Positive operators on three qubits: is AB + BA ≥ 0?

X, Y, Z are Pauli matrices, and a string is a product of them. Show that A and B are nonnegative, and decide whether AB + BA ≥ 0, as it would be for numbers.
  (a) A = 8 + 3X₁ + Z₃ + 4Y₂Y₃; B = 5 − 2X₃ − 3Z₂Z₃ + 3Y₁Y₃
  (b) A = 6 + X₁ − 2Z₃ + 3Y₂Y₃; B = 6 + 2X₃ − 3Z₂Z₃ + 4Y₁Y₃
  (c) A = 6 + X₁ + 2Z₃ − 4Y₂Y₃; B = 5 − 3X₃ − Z₂Z₃ − 2Y₁Y₃
  (d) A = 5 − X₁ + 3Z₃ + Y₂Y₃; B = 5 − 3X₃ − 3Z₂Z₃ − Y₁Y₃

Bounds are rounded outwards (lower ones down, upper ones up).

(a) A sum Σ aP of mutually anticommuting strings squares to Σ a², so it is at least −√(Σ a²). Splitting the terms into such groups,
  Z₃ + 4Y₂Y₃ ≥ −√(1 + 16) = −√17
  3X₁ ≥ −3
and A ≥ 5 − √17 ≥ 0.87. Likewise
  −2X₃ − 3Z₂Z₃ + 3Y₁Y₃ ≥ −√(4 + 9 + 9) = −√22
and B ≥ 5 − √22 ≥ 0.30. If A and B commuted, that would settle it. But AB − BA = 18iZ₁Y₃ − 4iY₃ − 6iY₁X₃ + 16iY₂Z₃.

Anticommuting pairs drop out of the symmetric product: AB + BA = 80 − 12X₁X₃ − 18X₁Z₂Z₃ + 30X₁ − 6Z₂ + 10Z₃ + 24X₂X₃ + 24Y₁Y₂ + 40Y₂Y₃ − 32X₃ − 48Z₂Z₃ + 48Y₁Y₃. The question is whether M = AB + BA = 80 + 2H is nonnegative, where H = −6X₁X₃ − 9X₁Z₂Z₃ + 15X₁ − 3Z₂ + 5Z₃ + 12X₂X₃ + 12Y₁Y₂ + 20Y₂Y₃ − 16X₃ − 24Z₂Z₃ + 24Y₁Y₃.

Take the state (unnormalized, with Z = 1 on ↑):
  |↑↑↑⟩ − 3|↑↑↓⟩ + 2|↑↓↑⟩ + 2|↑↓↓⟩ + 3|↓↑↑⟩ + 3|↓↑↓⟩ − 2|↓↓↑⟩ on sites 1, 2 and 3, with ⟨X₁⟩ = ⟨X₁X₃⟩ = ⟨X₂X₃⟩ = −1/2, ⟨Z₂⟩ = 2/5, ⟨X₃⟩ = 1/2, ⟨Z₃⟩ = −1/10, ⟨Y₁Y₂⟩ = 7/10, ⟨Y₁Y₃⟩ = −4/5, ⟨Y₂Y₃⟩ = −7/10, ⟨Z₂Z₃⟩ = −3/10, ⟨X₁Z₂Z₃⟩ = 4/5
This gives ⟨H⟩ = −6·(−1/2) − 9·(4/5) + 15·(−1/2) − 3·(2/5) + 5·(−1/10) + 12·(−1/2) + 12·(7/10) + 20·(−7/10) − 16·(1/2) − 24·(−3/10) + 24·(−4/5) = −45. Then ⟨M⟩ = 80 + 2·(−45) = −10, so the inequality is false. M's least eigenvalue (uncertified) is about −10.533.

(b) Grouping the terms,
  −2Z₃ + 3Y₂Y₃ ≥ −√(4 + 9) = −√13
  X₁ ≥ −1
and A ≥ 5 − √13 ≥ 1.39. Likewise
  2X₃ − 3Z₂Z₃ + 4Y₁Y₃ ≥ −√(4 + 9 + 16) = −√29
and B ≥ 6 − √29 ≥ 0.61. But AB − BA = 8iZ₁Y₃ − 8iY₃ + 16iY₁X₃ − 12iY₂Z₃.

Now AB + BA = 72 + 4X₁X₃ − 6X₁Z₂Z₃ + 12X₁ + 12Z₂ − 24Z₃ + 18X₂X₃ + 24Y₁Y₂ + 36Y₂Y₃ + 24X₃ − 36Z₂Z₃ + 48Y₁Y₃. The question is whether M = AB + BA = 72 + 2H is nonnegative, where H = 2X₁X₃ − 3X₁Z₂Z₃ + 6X₁ + 6Z₂ − 12Z₃ + 9X₂X₃ + 12Y₁Y₂ + 18Y₂Y₃ + 12X₃ − 18Z₂Z₃ + 24Y₁Y₃.

Take the state:
  |↑↑↑⟩ − |↑↑↓⟩ + 4|↑↓↑⟩ + |↑↓↓⟩ − |↓↑↑⟩ + 2|↓↑↓⟩ − 4|↓↓↑⟩ + 4|↓↓↓⟩ on sites 1, 2 and 3, with ⟨X₁⟩ = ⟨X₃⟩ = ⟨X₂X₃⟩ = −15/28, ⟨Z₂⟩ = ⟨Y₁Y₃⟩ = −3/4, ⟨Z₃⟩ = ⟨Y₁Y₂⟩ = 3/14, ⟨X₁X₃⟩ = 15/28, ⟨Y₂Y₃⟩ = ⟨Z₂Z₃⟩ = −9/28, ⟨X₁Z₂Z₃⟩ = 3/4
This gives ⟨H⟩ = 2·(15/28) − 3·(3/4) + 6·(−15/28) + 6·(−3/4) − 12·(3/14) + 9·(−15/28) + 12·(3/14) + 18·(−9/28) + 12·(−15/28) − 18·(−9/28) + 24·(−3/4) = −267/7 ≤ −38.1428. Then ⟨M⟩ = 72 + 2·(−267/7) = −30/7 ≤ −4.2857, so the inequality is false. M's least eigenvalue is about −4.557.

(c) Grouping the terms,
  2Z₃ − 4Y₂Y₃ ≥ −√(4 + 16) = −2√5
  X₁ ≥ −1
and A ≥ 5 − 2√5 ≥ 0.52. Likewise
  −3X₃ − Z₂Z₃ − 2Y₁Y₃ ≥ −√(9 + 1 + 4) = −√14
and B ≥ 5 − √14 ≥ 1.25. But AB − BA = −4iZ₁Y₃ − 12iY₃ + 8iY₁X₃ − 24iY₂Z₃.

Now AB + BA = 60 − 6X₁X₃ − 2X₁Z₂Z₃ + 10X₁ − 4Z₂ + 20Z₃ − 8X₂X₃ + 16Y₁Y₂ − 40Y₂Y₃ − 36X₃ − 12Z₂Z₃ − 24Y₁Y₃. The question is whether M = AB + BA = 60 + 2H is nonnegative, where H = −3X₁X₃ − X₁Z₂Z₃ + 5X₁ − 2Z₂ + 10Z₃ − 4X₂X₃ + 8Y₁Y₂ − 20Y₂Y₃ − 18X₃ − 6Z₂Z₃ − 12Y₁Y₃.

Take the state:
  3|↑↑↑⟩ + 5|↑↑↓⟩ + 3|↑↓↑⟩ + |↑↓↓⟩ − |↓↑↑⟩ − 5|↓↑↓⟩ − 2|↓↓↑⟩ − |↓↓↓⟩ on sites 1, 2 and 3, with ⟨X₁⟩ = −14/15, ⟨Z₂⟩ = 3/5, ⟨X₃⟩ = 2/3, ⟨Z₃⟩ = −29/75, ⟨X₁X₃⟩ = −2/3, ⟨Y₁Y₂⟩ = 2/25, ⟨Y₁Y₃⟩ = 22/75, ⟨X₂X₃⟩ = 58/75, ⟨Y₂Y₃⟩ = 14/25, ⟨Z₂Z₃⟩ = −17/25, ⟨X₁Z₂Z₃⟩ = 18/25
This gives ⟨H⟩ = −3·(−2/3) − 18/25 + 5·(−14/15) − 2·(3/5) + 10·(−29/75) − 4·(58/75) + 8·(2/25) − 20·(14/25) − 18·(2/3) − 6·(−17/25) − 12·(22/75) = −2516/75 ≤ −33.5466. Then ⟨M⟩ = 60 + 2·(−2516/75) = −532/75 ≤ −7.0933, so the inequality is false. M's least eigenvalue is about −7.311.

(d) Grouping the terms,
  3Z₃ + Y₂Y₃ ≥ −√(9 + 1) = −√10
  −X₁ ≥ −1
and A ≥ 4 − √10 ≥ 0.83. Likewise
  −3X₃ − 3Z₂Z₃ − Y₁Y₃ ≥ −√(9 + 9 + 1) = −√19
and B ≥ 5 − √19 ≥ 0.64. But AB − BA = 2iZ₁Y₃ − 18iY₃ + 6iY₁X₃ + 6iY₂Z₃.

Now AB + BA = 50 + 6X₁X₃ + 6X₁Z₂Z₃ − 10X₁ − 18Z₂ + 30Z₃ + 6X₂X₃ − 2Y₁Y₂ + 10Y₂Y₃ − 30X₃ − 30Z₂Z₃ − 10Y₁Y₃. The question is whether M = AB + BA = 50 + 2H is nonnegative, where H = 3X₁X₃ + 3X₁Z₂Z₃ − 5X₁ − 9Z₂ + 15Z₃ + 3X₂X₃ − Y₁Y₂ + 5Y₂Y₃ − 15X₃ − 15Z₂Z₃ − 5Y₁Y₃.

Take the state:
  2|↑↑↑⟩ + 6|↑↑↓⟩ − |↑↓↑⟩ − |↑↓↓⟩ + 6|↓↑↑⟩ + 7|↓↑↓⟩ − |↓↓↑⟩ − |↓↓↓⟩ on sites 1, 2 and 3, with ⟨X₁⟩ = ⟨X₃⟩ = 112/129, ⟨Z₂⟩ = 121/129, ⟨Z₃⟩ = ⟨Z₂Z₃⟩ = −15/43, ⟨X₁X₃⟩ = 104/129, ⟨Y₁Y₂⟩ = ⟨Y₂Y₃⟩ = −10/129, ⟨Y₁Y₃⟩ = 44/129, ⟨X₂X₃⟩ = −14/43, ⟨X₁Z₂Z₃⟩ = −20/43
This gives ⟨H⟩ = 3·(104/129) + 3·(−20/43) − 5·(112/129) − 9·(121/129) + 15·(−15/43) + 3·(−14/43) + 10/129 + 5·(−10/129) − 15·(112/129) − 15·(−15/43) − 5·(44/129) = −3583/129 ≤ −27.7751. Then ⟨M⟩ = 50 + 2·(−3583/129) = −716/129 ≤ −5.5503, so the inequality is false. M's least eigenvalue is about −5.707.